Building the Kantorovich potential of four electrons on 10 sites of a triangular lattice

A finite lattice model has four electrons, at most one per site. Along two unit vectors at 60°, the sites are A (2,0), B (1,1), C (2,1), D (3,1), E (0,2), F (1,2), G (2,2), H (0,3), J (1,3), K (2,3):

    A
   B C D
  E F G
   H J K

The Coulomb pair energy 60/r is rounded to w = 60, 35, 30, 23, 20 at squared distances r² = 1, 3, 4, 7, 9. The mean occupations are ρ = A 0.3, B 0.4, C 0.5, D 0.3, E 0.4, F 0.6, G 0.5, H 0.3, J 0.4, K 0.3. A plan is a mixture of configurations (lists of occupied sites) with these means, and V is the least mean repulsion of any plan. No quantum state with these occupations has less.

The pair energies are
   B  C  D  E  F  G  H  J  K
A 60 60 35 30 35 30 23 23 20
B    60 30 60 60 35 35 30 23
C       60 35 60 60 30 35 30
D          23 35 60 23 30 35
E             60 30 60 35 23
F                60 60 60 35
G                   35 60 60
H                      60 30
J                         60

Given any potential u on the sites, call a configuration's repulsion minus its sum of u its net energy. If c is the lowest of the 210 net energies, averaging gives V ≥ c + Σ u_i ρ_i. Start from the Hartree potential Σ_{j≠i} w_ij ρ_j, rounded: u = A 135, B 164, C 172, D 142, E 147, F 182, G 172, H 153, J 161, K 134. The lowest is BDHK, with c = 176 − 164 − 142 − 153 − 134 = −417, so V ≥ −417 + 639.2 = 222.2.

If every lowest configuration has at most k electrons in a set S, but ρ(S) > k, raising u on S by δ gains δ(ρ(S) − k), until a fuller configuration ties. Each step scans many sets for an S with a large gain. It lists the configurations that are lowest, then one that ties with them soonest and its present net energy. A site written twice counts double, and is raised by 2δ.
1. S = EF has ρ = 1 but gets none from BDHK. ADEJ has 1 there, at 176 − 135 − 142 − 147 − 161 = −409, so δ = 8. Now u = (135, 164, 172, 142, 155, 190, 172, 153, 161, 134), c = −417, V ≥ 230.2.
2. S = CDFG has ρ = 1.9 but gets 1 from ADEJ, BDHK. BDGH has 2 there, at 218 − 164 − 142 − 172 − 153 = −413, so δ = 4. Now u = (135, 164, 176, 146, 155, 194, 176, 153, 161, 134), c = −421, V ≥ 233.8.
3. S = CFG has ρ = 1.6 but gets at most 1 from ADEJ, BDGH, BDHK. CEFK has 2 there, at 243 − 176 − 155 − 194 − 134 = −416, so δ = 5. Now u = (135, 164, 181, 146, 155, 199, 181, 153, 161, 134), c = −426, V ≥ 236.8.
4. S = ABCGJK has ρ = 2.4 but gets 2 from BDGH, CEFK. AEGJ has 3 there, at 208 − 135 − 155 − 181 − 161 = −424, so δ = 2. Now u = (137, 166, 183, 146, 155, 199, 183, 153, 163, 136), c = −430, V ≥ 237.6.
5. S = ACDFHJ has ρ = 2.4 but gets 2 from AEGJ, BCGH, BCHK, BDGH, CEFK. AFGH has 3 there, at 243 − 137 − 199 − 183 − 153 = −429, so δ = 1. Now u = (138, 166, 184, 147, 155, 200, 183, 154, 164, 136), c = −432, V ≥ 238.
6. S = AABCCDDFGGJKK has ρ = 5.2 but gets 5 from AEGJ, AFGH, BCGH, BCHK, BDFJ, BDGH, CDEJ, CEFK. ADFJ has 6 there, at 218 − 138 − 147 − 200 − 164 = −431, so δ = 1. Now u = (140, 167, 186, 149, 155, 201, 185, 154, 165, 138), c = −437, V ≥ 238.2.
7. S = CDFGGJK has ρ = 3.1 but gets at most 3 from ADFJ, AEGJ, AFGH, BCGH, BCHK, BDFJ, BDFK, BDGH, CDEJ, CEFK. CEGJ has 4 there, at 255 − 186 − 155 − 185 − 165 = −436, so δ = 1. Now u = (140, 167, 187, 150, 155, 202, 187, 154, 166, 139), c = −440, V ≥ 238.3.

The lowest configurations can now be mixed into ρ, and such a plan attains the bound:
probability | configuration | repulsion | sum of u
0.2 | BCGH | 60 + 35 + 35 + 60 + 30 + 35 = 255 | 695
0.2 | CEFK | 35 + 60 + 30 + 60 + 23 + 35 = 243 | 683
0.1 | ADFJ | 35 + 35 + 23 + 35 + 30 + 60 = 218 | 658
0.1 | AEGJ | 30 + 30 + 23 + 30 + 35 + 60 = 208 | 648
0.1 | AFGH | 35 + 30 + 23 + 60 + 60 + 35 = 243 | 683
0.1 | BDFJ | 30 + 60 + 30 + 35 + 30 + 60 = 245 | 685
0.1 | BDFK | 30 + 60 + 23 + 35 + 35 + 35 = 218 | 658
0.1 | CEGJ | 35 + 60 + 35 + 30 + 35 + 60 = 255 | 695
Hence V = 0.2·255 + 0.2·243 + 0.1·218 + 0.1·208 + 0.1·243 + 0.1·245 + 0.1·218 + 0.1·255 = 238.3, which is 81.13 below the mean field, Σ_{i<j} w_ij ρ_i ρ_j = 319.43. Relative to that 81.13, the gap was 20% initially, 5.5% after step 2, 0.86% after step 4 and 0.12% after step 6.